Forces and potentials from energy bounds for ¹Σ⁺ and ³Π in two electrons on charges 5/2 and 1/2 at R = 1.5 bohr

Two electrons move in the continuum around fixed point charges: X(1) and X(2) are a distance R apart, where R = 1.5. In atomic units Ĥ = h₁ + h₂ + 1/r₁₂, with h = −∇²/2 − (5/2)/r_X(1) − (1/2)/r_X(2). Energies omit the Coulomb energy among the centres, (5/4)/1.5 ≈ 0.833. The point group is C∞v, of whose rotations about the z axis only multiples of 45° are used to sort the states. In each of the sectors ¹Σ⁺ (totally symmetric) and ³Π (transforming like x), the levels are E₀ ≤ E₁ ≤ …, with each multiplet counted once. What does an enclosure of E₀ prove about the exact state?

Bounds are rounded outwards (lower ones and ρ down, upper ones up), and the factor 2λ + 2c − s is rounded up. Relative widths come from the printed numbers.

Certified lower bounds on the levels of h include −3.462 (1σ), −1.212 (2σ), −1.023 (1π), −0.960 (3σ), −0.505 (2π) and −0.470 (3π). Their sums bound the levels of Ĥ, as the repulsion is positive. Bazley's projection, 1/r₁₂ ≥ (Q r₁₂ Q)⁻¹ with Q spanned by the pairs of 43 orbitals, restores part of it:

sector | some low configurations without repulsion | Bazley's E₀ ≥ | Bazley's E₁ ≥
¹Σ⁺ | (1σ)² −6.924, 1σ 2σ −4.674, 1σ 3σ −4.422 | −5.585 | −4.062
³Π | 1σ 1π −4.485, 1σ 2π −3.967, 1σ 3π −3.932 | −3.958 | −3.692

A normalized ψ of K correlated Gaussians has λ = ⟨Ĥ⟩ and r = (Ĥ − λ)ψ. Even with half its kinetic energy, h is certified to stay above −6.7. So with T the electrons' kinetic energy and any s > 0, Ĥ + c ≥ (T + s)/2 for c = 13.4 + s/2. Given ρ ≤ E₁ and μ ≥ ⟨r|(Ĥ + c)⁻¹|r⟩, the weighted Temple inequality bounds λ − E₀ by ε = μ(ρ + c)/(ρ − λ). Where Bazley's bound on E₀ is closer, ε is the distance to that. The part χ of ψ orthogonal to the exact state lies above ρ and has ⟨χ|Ĥ − E₀|χ⟩ ≤ ε, so ‖χ‖² ≤ b = ε/(ρ − λ) and ⟨χ|T|χ⟩ ≤ τ = 2ε + (2λ + 2c − s)b. By hydrogen's inequality ⟨χ|1/r|χ⟩ ≤ ‖χ‖‖∇χ‖, its 1/r₁₂ is at most √(bτ), and its Σ1/r over both electrons twice that. For an operator A ≥ 0, √⟨A⟩ obeys the triangle inequality, so the exact mean lies between the two values (√⟨ψ|A|ψ⟩ ± √⟨χ|A|χ⟩)², once the larger is divided by 1 − b. Each step is rounded outwards, with μ covering the rounding of λ, and each ± has one more unit in its last digit for the rounding of the root before it.

¹Σ⁺ has ρ = −4.062, s = 5 and c = 15.9. Some smaller bases give:

K | λ | μ | ε | b | τ | √(T in ψ) ± √τ | exact T
16 | −5.5132 | 0.00225 | 0.0184 | 0.0127 | 0.238 | 2.202 ± 0.489 | [2.9, 7.4]
32 | −5.51415 | 0.000246 | 0.00201 | 0.00139 | 0.0260 | 2.202 ± 0.163 | [4.1, 5.7]
64 | −5.514242 | 1.56×10⁻⁵ | 0.000128 | 8.82×10⁻⁵ | 0.00165 | 2.2023 ± 0.0408 | [4.67, 5.04]

At K = 128 (13 s), λ = −5.5142481 and μ = 1.27×10⁻⁶. Rounding up, ε = 0.0000104, b = 0.0000104/1.4522481 = 7.17×10⁻⁶, τ = 2·0.0000104 + 15.78·7.17×10⁻⁶ = 0.000134 and √(bτ) = 3.10×10⁻⁵.

A | mean in ψ | its root ± √(bound in χ) | exact mean | relative width
T | 4.84998 | 2.2023 ± 0.0117 | [4.79, 4.91] | 2.5%
1/r₁₂ | 1.257407 | 1.12134 ± 0.00558 | [1.244, 1.270] | 2.1%
Σ1/r_X(1) | 4.374403 | 2.09151 ± 0.00789 | [4.341, 4.408] | 1.5%
Σ1/r_X(2) | 1.371264 | 1.17101 ± 0.00789 | [1.352, 1.390] | 2.8%

³Π has ρ = −3.692, s = 5 and c = 15.9 (its Gaussians also reach ³Φ, which Bazley's bound puts above −3.692). Some smaller bases give:

K | λ | μ | ε | b | τ | √(T in ψ) ± √τ | exact T
32 | −3.9524 | 0.000276 | 0.0056 | 0.0216 | 0.420 | 1.884 ± 0.650 | [1.5, 6.6]
64 | −3.95261 | 3.97×10⁻⁵ | 0.00186 | 0.00714 | 0.139 | 1.884 ± 0.374 | [2.2, 5.2]
128 | −3.952628 | 7.85×10⁻⁶ | 0.000368 | 0.00142 | 0.0276 | 1.884 ± 0.168 | [2.9, 4.3]

At K = 256 (60 s), λ = −3.952631 and μ = 2.21×10⁻⁶. Rounding up, ε = 0.000104, b = 0.000104/0.260631 = 0.000400, τ = 2·0.000104 + 18.90·0.000400 = 0.00777 and √(bτ) = 0.00177.

A | mean in ψ | its root ± √(bound in χ) | exact mean | relative width
T | 3.55040 | 1.8843 ± 0.0883 | [3.22, 3.90] | 19%
1/r₁₂ | 0.45684 | 0.6759 ± 0.0422 | [0.40, 0.52] | 26%
Σ1/r_X(1) | 2.96366 | 1.7215 ± 0.0596 | [2.76, 3.18] | 14%
Σ1/r_X(2) | 1.10145 | 1.0495 ± 0.0596 | [0.97, 1.24] | 25%

The total energy E is E₀ ∈ [λ − ε, λ] plus the centres' own [0.8333, 0.8334]. The virial theorem gives the force on a uniform stretch, −R dE/dR = E + ⟨T⟩:

state | E | E + ⟨T⟩ | dE/dR | the frame tends to
¹Σ⁺ | [−4.6810, −4.6808] | [0.1090, 0.2292] | [−0.153, −0.072] | expand
³Π | [−3.1195, −3.1192] | [0.1005, 0.7808] | [−0.53, −0.06] | expand

The exact means are ordered as follows.
T: ³Π < ¹Σ⁺
1/r₁₂: ³Π < ¹Σ⁺
Σ1/r_X(1): ³Π < ¹Σ⁺
Σ1/r_X(2): ³Π < ¹Σ⁺